Cf³²⁺ with a weaker or stronger exclusion principle

The californium ion Cf³²⁺ has 66 electrons and a fixed nucleus, with H = Σᵢ(−½∇ᵢ² − 98/rᵢ) + W (continuum, nonrelativistic, atomic units), where W sums 1/rᵢⱼ over 2145 pairs. Suppose that the electrons were fermions with g spin states: g = 2 is the real case, and g = 66 has the same lowest energy as bosons. Bound the lowest energy E(g) for g = 1, 2, 3, 5, 8 and 66.

Bounds on energies and on their ratios are rounded outwards (lower ones down, upper ones up). Gaps and percentages come from the printed numbers.

Without W, shell n holds gn² particles at −4802/n²:

g | shell populations | Σ 1/(2n²) | E(g) ≥
1 | 1, 4, 9, 16, 25, 11 | 191/72 | −25478
2 | 2, 8, 18, 32, 6 | 103/25 | −39569
3 | 3, 12, 27, 24 | 21/4 | −50421
5 | 5, 20, 41 | 131/18 | −69896
8 | 8, 32, 26 | 85/9 | −90705
66 | 66 | 33 | −316932

Smearing the 66 electrons to Gaussians of width s lowers their repulsion, and their difference from a screening charge (charges q shaped like exp(−r²/a²)) has a positive Coulomb energy. Dropping that square gives Onsager's inequality W ≥ Σᵢu(rᵢ) − D, with u(r) = maxₛ[Σq erf(r/√(a² + s²))/r − 1/(√(2π)s)] and D = ΣΣqq′/√(π(a² + a′²)). That leaves independent electrons, whose lowest levels we add up. This holds for every g, with g(2l + 1) places in each level of −½∇² − 98/r + u.

For g = 1, (q, a) = (2.9, 0.03), (10.5, 0.098), (25.5, 0.27), (26.8, 0.6) gives D ≤ 5533.53 and, per electron, the lower bounds 1s −4462.94, 2s −909.74, 2p³ −899.17, 3s −302.22, 3p³ −295.78, 3d⁵ −283.11, 4s −121.35, 4p³ −117.60, 4d⁵ −110.27, 4f⁷ −99.79, 5s −56.70, 5p³ −54.60, 5d⁵ −50.52, 5f⁷ −44.73, 5g⁹ −37.44, 6s −31.40, 6p³ −30.27, 6d⁵ −28.12, 6f² −25.14, so E(1) ≥ −13835.59 − 5533.53 ≥ −19370. Hartree–Fock for 1s 2s 2p³ 3s 3p³ 3d⁵ 4s 4p³ 4d⁵ 4f⁷ 5s 5p³ 5d⁵ 5f⁷ 5g⁹ 6s 6p³ 6d⁵ 6f² gives E(1) ≤ −19170.

For g = 2, (q, a) = (2.9, 0.019), (12, 0.066), (27.6, 0.19), (23.1, 0.38) gives D ≤ 8812.42 (the unrounded sum of self-energies near 177, 870, 1599, 560 and cross terms near 572, 473, 199, 1858, 811, 1693) and, per electron, the lower bounds 1s² −4281.18, 2s² −788.54, 2p⁶ −767.96, 3s² −231.69, 3p⁶ −221.06, 3d¹⁰ −200.63, 4s² −86.62, 4p⁶ −81.45, 4d¹⁰ −71.63, 4f¹⁴ −57.97, 5s² −42.79, 5p⁴ −40.45, so E(2) ≥ −20980.44 − 8812.42 ≥ −29793. Hartree–Fock for [Kr] 4d¹⁰ 4f¹⁴ 5s² 5p⁴ gives E(2) ≤ −29367.

For g = 3, (q, a) = (2.3, 0.013), (8.4, 0.04), (24.7, 0.11), (30.5, 0.3) gives D ≤ 11292.15 and, per electron, the lower bounds 1s³ −4135.57, 2s³ −708.09, 2p⁹ −678.14, 3s³ −197.21, 3p⁹ −183.68, 3d¹⁵ −158.27, 4s³ −75.11, 4p⁹ −69.52, 4d¹² −59.43, so E(3) ≥ −26817.21 − 11292.15 ≥ −38110. Hartree–Fock for 1s³ 2s³ 2p⁹ 3s³ 3p⁹ 3d¹⁵ 4s³ 4p⁹ 4d¹² gives E(3) ≤ −37497.

For g = 5, (q, a) = (3.8, 0.012), (15.1, 0.043), (31.4, 0.13), (15.7, 0.21) gives D ≤ 16298.56 and, per electron, the lower bounds 1s⁵ −3905.50, 2s⁵ −588.99, 2p¹⁵ −545.50, 3s⁵ −147.07, 3p¹⁵ −130.82, 3d²¹ −101.38, so E(5) ≥ −35481.58 − 16298.56 ≥ −51781. Hartree–Fock for 1s⁵ 2s⁵ 2p¹⁵ 3s⁵ 3p¹⁵ 3d²¹ gives E(5) ≤ −50804.

For g = 8, (q, a) = (3.1, 0.0087), (5.1, 0.019), (26.6, 0.052), (30.7, 0.17) gives D ≤ 20857.38 and, per electron, the lower bounds 1s⁸ −3660.57, 2s⁸ −504.94, 2p²⁴ −445.74, 3s⁸ −133.29, 3p¹⁸ −115.90, so E(8) ≥ −47174.36 − 20857.38 ≥ −68032. Hartree–Fock for 1s⁸ 2s⁸ 2p²⁴ 3s⁸ 3p¹⁸ gives E(8) ≤ −66646.

For g = 66, (q, a) = (2.7, 0.0048), (17.5, 0.01), (32, 0.018), (13.7, 0.033) gives D ≤ 100772.34 (the unrounded sum of self-energies near 606, 12218, 22695, 2269 and cross terms near 4807, 5233, 1252, 30687, 7846, 13160) and, per electron, the lower bounds 1s⁶⁶ −1630.52, so E(66) ≥ −107614.32 − 100772.34 ≥ −208387. Hartree–Fock for 1s⁶⁶ gives E(66) ≤ −201165. By hand, 66 copies of exp(−ζr) with ζ = 98 − 5 × 65/16 = 77.6875 give −66ζ²/2 ≤ −199166.

Each gap, split by evaluating the steps in the determinant, against its exchange and self-interaction energy X (uncertified):

g | gap | gap/upper bound's size | smearing loss | dropped square | the rest | X | gap/X
1 | 200 | 1.0% | 74 | 124 | 2 | 348 | 0.57
2 | 426 | 1.5% | 187 | 237 | 2 | 442 | 0.96
3 | 613 | 1.6% | 273 | 336 | 4 | 500 | 1.2
5 | 977 | 1.9% | 436 | 534 | 7 | 608 | 1.6
8 | 1386 | 2.1% | 608 | 770 | 8 | 692 | 2.0
66 | 7222 | 3.6% | 2809 | 4360 | 53 | 1538 | 4.7

Thomas–Fermi theory would make E proportional to g^(2/3), which ratios of the bounds can test.

g | (g/2)^(2/3) | E(g)/E(2), certified | that scaling is
1 | 0.630 | 0.643 to 0.660 | too small
3 | 1.310 | 1.258 to 1.298 | too large
5 | 1.842 | 1.705 to 1.764 | too large
8 | 2.520 | 2.236 to 2.317 | too large
66 | 10.288 | 6.752 to 7.096 | too large

So the exclusion principle costs Cf³²⁺ between 171372 and 179020 hartree.